Two electrons in a prolate quantum dot

Two electrons in a trap with frequencies 1.2, 1.2 and 1 have the relative Hamiltonian H = p² + ¼[1.44(x² + y²) + z²] + λ/r on ℝ³, in oscillator units, with λ = 2. E₁ ≤ E₂ ≤ … are its singlet levels that are even in z, with angular momentum 0 about that axis.

Bounds, including ρ, are rounded outwards (lower ones down, upper ones up). Gaps come from the printed numbers.

At λ = 0, the levels (i + ½) + 1.2(j + 1), with i even and j = 0, 2, …, begin with 1.7 at (0, 0), 3.7 at (2, 0), 4.1 at (0, 2), 5.7 at (4, 0) and 6.1 at (2, 2). The tangent 2/r ≥ 3/1.92 − r²/1.92³ takes 0.56514 off each squared trap frequency, leaving modes 0.6594 and 0.9353. So E₁ ≥ 2.827 from 1.5625 + 0.5 × 0.6594 + 1 × 0.9353 and E₂ ≥ 4.146 from 1.5625 + 2.5 × 0.6594 + 1 × 0.9353.

Trial functions are rᵏ Y(l, m = 0) exp(−0.275r²), with θ the angle from the z axis and |l| ≤ k ≤ D. H sends rᵏ to [l(l + 1) − k(k + 1)]rᵏ⁻² + λrᵏ⁻¹ + (1.1k + 1.65)rᵏ + (0.0575 − 0.11 cos²θ)rᵏ⁺², and between l = 0, 2 and 4, cos²θ has diagonal 1/3, 11/21, 39/77 and couplings √(4/45) and √(16/245).

Levels rise with λ, and if Eₙ₊₁ ≥ ρ, a state with mean η < ρ and variance σ² proves Eₙ ≥ η − σ²/(ρ − η). So start from E₅ ≥ 6.1, and raise λ while the Ritz value of E₄ (D = 28) stays under that.
λ | Ritz values just below η | η − σ²/(ρ − η) | from here on
0.8 | 2.33, 4.10, 4.60 | 6.03402 − (2.13×10⁻²⁶)/(6.1 − 6.03402) | E₄ ≥ 6.034

At λ = 2, take ρ = 6.034. On the lowest three Ritz vectors, each negative eigenvalue μ of H − ρ against (H − ρ)² gives one of Lehmann's lower bounds ρ + 1/μ, from E₃ down. E₁'s gap is relative to its Coulomb shift 1.45.
D | functions | E₃ | E₂ | E₁ | σ² for E₁ | gap | time
4 | 9 | [5.3104, 5.3130] | [4.6366, 4.6395] | [3.1493607, 3.1493686] | 2.2×10⁻⁵ | 0.00054% | 10 ms
6 | 16 | [5.312555, 5.312579] | [4.638489, 4.638518] | [3.149364632, 3.149364668] | 1.0×10⁻⁷ | 2.5×10⁻⁶% | 10 ms
For E₁ alone, ρ = 4.146 would have served too. E₁'s trial state has weights 0.9897, 0.0103 in l = 0, 2, and under 0.0001 in each other l.